Young-diagram inequalities for the SU(4) two-leg ladder

For each n ∈ ℤ, the sites aₙ and bₙ have four states (colours), P swaps two sites, and

H = Σₙ [2 [P(aₙ, aₙ₊₁) + P(bₙ, bₙ₊₁)] + 3 P(aₙ, bₙ)].

Bound the ground-state energy per cell, e, in exact rationals.

Bounds and percentage ranges are rounded outwards (lower ends down, upper ends up), but values after ≈ are rounded to the nearest. The gap and percentages come from the printed bounds.

Averaged over n, let x = ⟨P(aₙ, aₙ₊₁) + P(bₙ, bₙ₊₁)⟩/2 and y = ⟨P(aₙ, bₙ)⟩, so that e = 4x + 3y. A block here is two groups of sites, with one coupling inside each and one between them. The sum P(A) of all swaps in a group equals Σ(column − row) over the boxes of its Young diagram, which has at most four rows and is written by row lengths. The swaps across are P(A; B) = P(A ∪ B) − P(A) − P(B), and α⊗β → γ gives the diagrams of A, B and A ∪ B. A block's lowest level, averaged over its images under the lattice's symmetries, is a linear inequality on the means, and a linear program combines these.

Single bonds give x ≥ −1 and y ≥ −1, so e ≥ −4 − 3 = −7. Such blocks of three, four, five or six gain nothing in x and y alone.

Bring in the uncoupled p = ⟨P(aₙ, bₙ₊₁) + P(bₙ, aₙ₊₁)⟩/2, which must cancel in the end:
- 2P(b₁, a₂; a₁) − P(b₁, a₂) is least for [11]⊗[1] → [111], at 2(−3 + 1) − (−1) = −3, tied with [2]⊗[1] → [21], so 2x + 2y − p ≥ −3.
- P(a₁, b₁, a₃, b₃; a₂, b₂) is least for [211]⊗[2] → [2211], at −5 + 2 − 1 = −4, tied with [22]⊗[11] → [2211], [22]⊗[2] → [222] and [31]⊗[11] → [3111], so x + p ≥ −1.
Then e = (4/3)(2x + 2y − p) + (4/3)(x + p) + (1/3)y ≥ −4 − 4/3 − 1/3 = −17/3 ≈ −5.6667. An optimal point is x = −2/3, y = −1, p = −1/3.

Bring in the uncoupled q = ⟨P(aₙ, aₙ₊₂) + P(bₙ, bₙ₊₂)⟩/2, which must cancel in the end:
- P(b₁, a₂, b₂, a₃; a₁, b₃) is least for [211]⊗[2] → [2211], at −5 + 2 − 1 = −4, tied with [22]⊗[11] → [2211], [22]⊗[2] → [222] and [31]⊗[11] → [3111], so x + y + p + q ≥ −2.
- 3P(a₁, b₂, a₃; a₂) − P(a₁, b₂, a₃) is least for [111]⊗[1] → [1111], at 3(−6 + 3) − (−3) = −6, tied with [21]⊗[1] → [211] and [3]⊗[1] → [31], so 6x + 3y − 2p − q ≥ −6.
Then e = (1/2)(x + y + p + q) + (1/2)(6x + 3y − 2p − q) + (1/2)(x + p) + y ≥ −1 − 3 − 1/2 − 1 = −11/2 = −5.5. An optimal point is x = −5/8, y = −1, p = −3/8, q = 0.

All two-group blocks of up to six among seven consecutive sites (ordered a₁, b₁, a₂, …), with 7 unknowns, stay at −11/2. The uncoupled p and q were picked with hindsight, by trying subsets of the means in this program's certificate.

From above, take products of antisymmetrized blocks. A swap is −1 inside one, and between blocks its mean is the chance of equal colours. Periods of 1, 2, 3 and 4 cells were searched.
- Single sites, repeated every two cells: give colour 1 to a₁, b₂ and colour 2 to b₁, a₂. Then x = 0 and y = 0, so e ≤ 0.
- Pairs, repeated every two cells: antisymmetrize a₁b₁ in colours {1, 2} and a₂b₂ in colours {3, 4}. Then x = 0 and y = −1, so e ≤ −3.
- Up to four sites, repeated every two cells: antisymmetrize a₁b₁a₂b₂ in a singlet. Then x = (−2×1 + 2×1/4)/4 = −3/8 and y = −1, so e ≤ −9/2 = −4.5.

Numerically, weighted clusters of 8 sites certify e ≥ −5.137 (1 s), and a matrix-product state of bond dimension 32 certifies e ≤ −4.818 (5 s). The gap between the rational bounds −11/2 and −9/2 is 1.00, about 15% of the best upper bound's depth below the infinite-temperature energy of 1.75. By the numerical bounds, the rational lower bound's own error is 36 to 69% of that gap.

The matrix-product state has x = −0.500, y = −0.940, p = −0.302 and q = 0.283 (uncertified). Its excess over −11/2, which includes its own error, is the sum of each inequality's slack times its multiplier:

inequality | slack | multiplier | product
x + y + p + q ≥ −2 | 0.541 | 1/2 | 0.271
6x + 3y − 2p − q ≥ −6 | 0.501 | 1/2 | 0.251
x + p ≥ −1 | 0.198 | 1/2 | 0.099
y ≥ −1 | 0.060 | 1 | 0.060

These products, from the rounded means, add up to 0.681.